Casimir inequalities for the spin-(½, ½, 3/2, ½) Heisenberg chain of corner-sharing pentagons

Each cell n ∈ ℤ has spins aₙ, bₙ, cₙ and dₙ of lengths ½, ½, 3/2 and ½ (ħ = 1), and

H = Σₙ [aₙ·bₙ + bₙ·dₙ + dₙ·aₙ₊₁ + aₙ·cₙ + cₙ·aₙ₊₁].

Bound the ground-state energy per cell, e, in exact rationals by adding angular momenta.

Bounds and percentage ranges are rounded outwards (lower ends down, upper ends up), but a fraction's decimal after ≈ is rounded to the nearest. The gap and percentages come from the printed bounds.

Averaged over n, let x = ⟨aₙ·bₙ + dₙ·aₙ₊₁⟩/2, y = ⟨bₙ·dₙ⟩ and z = ⟨aₙ·cₙ + cₙ·aₙ₊₁⟩/2, so that e = 2x + y + 2z. A block here is two groups of spins, with one coupling inside each and one between them. The pairs in a group of total length A add up to [A(A + 1) − Σs(s + 1)]/2, and groups of lengths A ≥ B have a scalar product in [−B(A + 1), AB]. A block's lowest level, averaged over its images under the lattice's symmetries, is a linear inequality on the means, and a linear program combines these.

Single bonds give x ≥ −3/4, y ≥ −3/4 and z ≥ −5/4, so e ≥ −3/2 − 3/4 − 5/2 = −19/4 = −4.75.

Blocks of three spins:
- a₂·(d₁ + b₂) ≥ −½×(1 + 1), so x ≥ −1/2 (the last optimum had −3/4).
- b₁·(a₁ + d₁) ≥ −½×(1 + 1), so x + y ≥ −1 (was −3/2).
- a₂·(c₁ + c₂) ≥ −½×(3 + 1), so z ≥ −1 (was −5/4).
Then e = x + (x + y) + 2z ≥ −1/2 − 1 − 2 = −7/2 = −3.5. An optimal point is x = −1/2, y = −1/2, z = −1.

Blocks of four spins:
- a₂·(c₁ + d₁ + c₂) ≥ −½×(7/2 + 1), so x + 2z ≥ −9/4 (was −5/2).
Then e = (x + y) + (x + 2z) ≥ −1 − 9/4 = −13/4 = −3.25. An optimal point is x = −1/4, y = −3/4, z = −1. Such blocks of five or six gain nothing in x, y and z alone.

Bring in the uncoupled p = ⟨bₙ·cₙ + cₙ·dₙ⟩/2, q = ⟨dₙ·bₙ₊₁⟩, r = ⟨cₙ·bₙ₊₁ + dₙ·cₙ₊₁⟩/2 and t = ⟨cₙ·cₙ₊₁⟩, which must cancel in the end:
- With c₁ + d₁ + b₂ + c₂ of length 0, 1, 2, 3 or 4, 8 a₂·(c₁ + d₁ + b₂ + c₂) + c₁·d₁ + c₁·b₂ + c₁·c₂ + d₁·b₂ + d₁·c₂ + b₂·c₂ is at least −9/2, −23/2, −27/2, −29/2 or −29/2, so 16x + 16z + 2p + q + 2r + t ≥ −29/2.
- With b₁ + d₁ of length 0 or 1, −2 c₁·(b₁ + d₁) + 3 b₁·d₁ is at least 0 − 9/4 = −9/4 or −3 + 3/4 = −9/4, so 3y − 4p ≥ −9/4.
- With c₁ + d₁ and b₂ + c₂ of lengths (1, 1), (1, 2), (2, 1) or (2, 2), −2 (c₁ + d₁)·(b₂ + c₂) + c₁·d₁ + 2 b₂·c₂ is at least −2 − 5/4 − 5/2 = −23/4, −4 − 5/4 + 3/2 = −15/4, −4 + 3/4 − 5/2 = −23/4 or −8 + 3/4 + 3/2 = −23/4, so 3p − 2q − 4r − 2t ≥ −23/4.
Then e = (1/8)(16x + 16z + 2p + q + 2r + t) + (43/64)y + (7/64)(3y − 4p) + (1/16)(3p − 2q − 4r − 2t) ≥ −29/16 − 129/256 − 63/256 − 23/64 = −187/64 ≈ −2.9219. An optimal point is x = −107/640, y = −3/4, z = −147/160, p = 0, q = 53/960, r = 3/4, t = 1267/960.

All two-group blocks of up to six among seven consecutive spins (ordered a₁, b₁, c₁, d₁, a₂, …), with 15 unknowns, stay at −187/64. The uncoupled p, q, r and t were picked with hindsight, by trying subsets of the means in this program's certificate.

From above, take products of blocks in which two groups at full length are coupled to their least total spin. The projection theorem gives the moments, and a bond between blocks has their product. Periods of 1 and 2 cells were searched.
- Single spins, repeated every cell: point a₁, d₁ up and b₁, c₁ down. Then x = (−1/4 + 1/4)/2 = 0, y = −1/4 and z = −3/4, so e ≤ −7/4 = −1.75.
- Pairs, repeated every cell: couple c₁ with a₁ to total spin 1, pointing up, so that ⟨a₁·c₁⟩ = −5/4, ⟨cᶻ₁⟩ = 5/4 and ⟨aᶻ₁⟩ = −1/4; couple b₁ with d₁ to a singlet, so that ⟨b₁·d₁⟩ = −3/4. Then x = 0, y = −3/4 and z = (−5/4 − 5/16)/2 = −25/32, so e ≤ −37/16 = −2.3125.
- Up to five spins, repeated every two cells: couple c₁ + c₂ (spin 3) with a₁ + a₂ (spin 1) to total spin 2, pointing up, so that, for example, ⟨a₁·c₁⟩ = −1, ⟨cᶻ₁⟩ = 4/3 and ⟨aᶻ₁⟩ = −1/3; couple b₁ with d₁ to a singlet, so that ⟨b₁·d₁⟩ = −3/4; likewise b₂ with d₂. Then x = 0, y = −3/4 and z = (−3×1 − 4/9)/4 = −31/36, so e ≤ −89/36 ≈ −2.4722.

Numerically, locally translation-invariant density matrices on 9 spins certify e ≥ −2.806 (2 s for the best cluster tried), and a matrix-product state of bond dimension 32 certifies e ≤ −2.788 (1 s). The gap between the rational bounds −187/64 and −89/36 is 0.450, about 16% of |e| ≈ 2.788. By the numerical bounds, the rational lower bound's own error is 25 to 30% of that gap.

The matrix-product state has x = −0.076, y = −0.724, z = −0.956, p = −0.001, q = 0.013, r = 0.121 and t = 2.031 (uncertified). Its excess over −187/64 is the sum of each inequality's slack times its multiplier:

inequality | slack | multiplier | product
16x + 16z + 2p + q + 2r + t ≥ −29/2 | 0.272 | 1/8 | 0.034
y ≥ −3/4 | 0.026 | 43/64 | 0.017
3y − 4p ≥ −9/4 | 0.082 | 7/64 | 0.009
3p − 2q − 4r − 2t ≥ −23/4 | 1.175 | 1/16 | 0.073

These products, from the rounded means, add up to 0.133.

With coupling J on the z bonds, e = 2x + y + 2Jz. Keep to coupled pairs. Other blocks then matter too:
- a₂·(c₁ + d₁ + b₂) ≥ −½×(5/2 + 1), so 2x + z ≥ −7/4.
- a₂·(c₁ + d₁ + b₂ + c₂) ≥ −½×(4 + 1), so x + z ≥ −5/4.

J | optimal x, y, z | e ≥
0 to 1/2 | −1/2, −1/2, −3/4 | −3/2 − (3/2)J
1/2 to 4 | −1/4, −3/4, −1 | −5/4 − 2J